The mixture A₅B in a one-dimensional trap, with contact forces

Five bosons A of mass 4 and one particle B of mass 1 move in ℝ, each with p²/2m + ½mx² (ħ = ω = 1). A pair at distance r has V = 0 for AA and V = −2δ(r) for AB. E is the ground-state energy.

Bounds, including those on the pairs' levels, are rounded outwards (lower ones down, upper ones up). The gap and percentages come from the printed numbers.

The total mass is 20 + 1 = 21. Post's identity makes H − 1/2 a sum of pair terms ½wp² + ½kr² + V, with k = mm′/21 and w = (m + m′)²/(21mm′). For gδ(r) the lowest level is η√(wk), where 2Γ(¾ − η/2)/Γ(¼ − η/2) = −γ and γ = g/(w³k)^¼.
pair | number | k | w | √(wk) | γ | η | level ≥
AA | 10 | 16/21 | 4/21 | 0.38095 | 0 | 0.50000 | 0.1904
AB | 5 | 4/21 | 25/84 | 0.238095 | −7.5131884 | −28.219574 | −6.7190
So E ≥ 0.5 + 10 × 0.1904 − 5 × 6.7190 = −31.1910.

The internal kinetic energy of A₅ can be reshared, since any normalized mix of pᵢ − P/N, pⱼ − P′/N′ and two species' relative momentum is conjugate to r, with P and P′ their total momenta. A share s from N bosons of total mass M gives like pairs w = 4s/M, and n unlike pairs √w = Σ√(s(N − 1)²/Mn) + √((M + M′)²/21MM′n). A gives 0.022 (was 20/21) to AA and 0.978 (was 1/21) to AB (10 ms to optimize).
pair | w, rounded down | √(wk) | γ | η | level ≥
AA | 0.022 × 1/5 ≥ 0.0044000 | 0.05790 | 0 | 0.5000 | 0.0289
AB | [√(0.978 × 4/25) + √(21/100)]² ≥ 0.72903 | 0.37264 | −3.837168 | −7.34508 | −2.7371
Now E ≥ 0.5 + 10 × 0.0289 − 5 × 2.7371 = −12.8965.

From above take exp(−½Σar²), with a = 2.7 for AA and 3.7 for AB. A pair has ⟨r²⟩ = (1/2)R and ⟨δ⟩ = 1/√(πR), where R is its resistance in a network of conductances a. Modes within A have stiffness 5 × 2.7 + 1 × 3.7 = 17.2. Energies are rounded up.
pair | R | (1/4)a(1/m + 1/m′) | (1/4)kR | ⟨V⟩ | all such pairs
AA | 2/17.2 ≈ 0.1163 | 0.3375 | 0.0222 | 0 | 3.5970
AB | (4/5)/17.2 + 1/18.50 ≈ 0.10057 | 1.1563 | 0.0048 | −3.5581 | −11.9850
With the centre of mass, E ≤ −7.8880.

So −12.8965 ≤ E ≤ −7.8880. The gap 5.0085 is 28% of the trial state's Σ|⟨V⟩| = 17.8, and resharing closed 79% of Post's. Gaussians of the unrounded widths overshoot the reshared levels by totals of 0.0276 for AA and 4.9806 for AB, leaving 0.0003 for the trial state's extra kinetic energy and rounding.

Changing only AB gives:
V for AB | A's share to AB | Post | reshared | upper
2δ(r) | 0.19 | 4.021 | 4.087 | 6.216
−δ(r) | 0.8 | −5.976 | −2.285 | −0.887
−4δ(r) | 0.999 | −131.995 | −53.760 | −34.004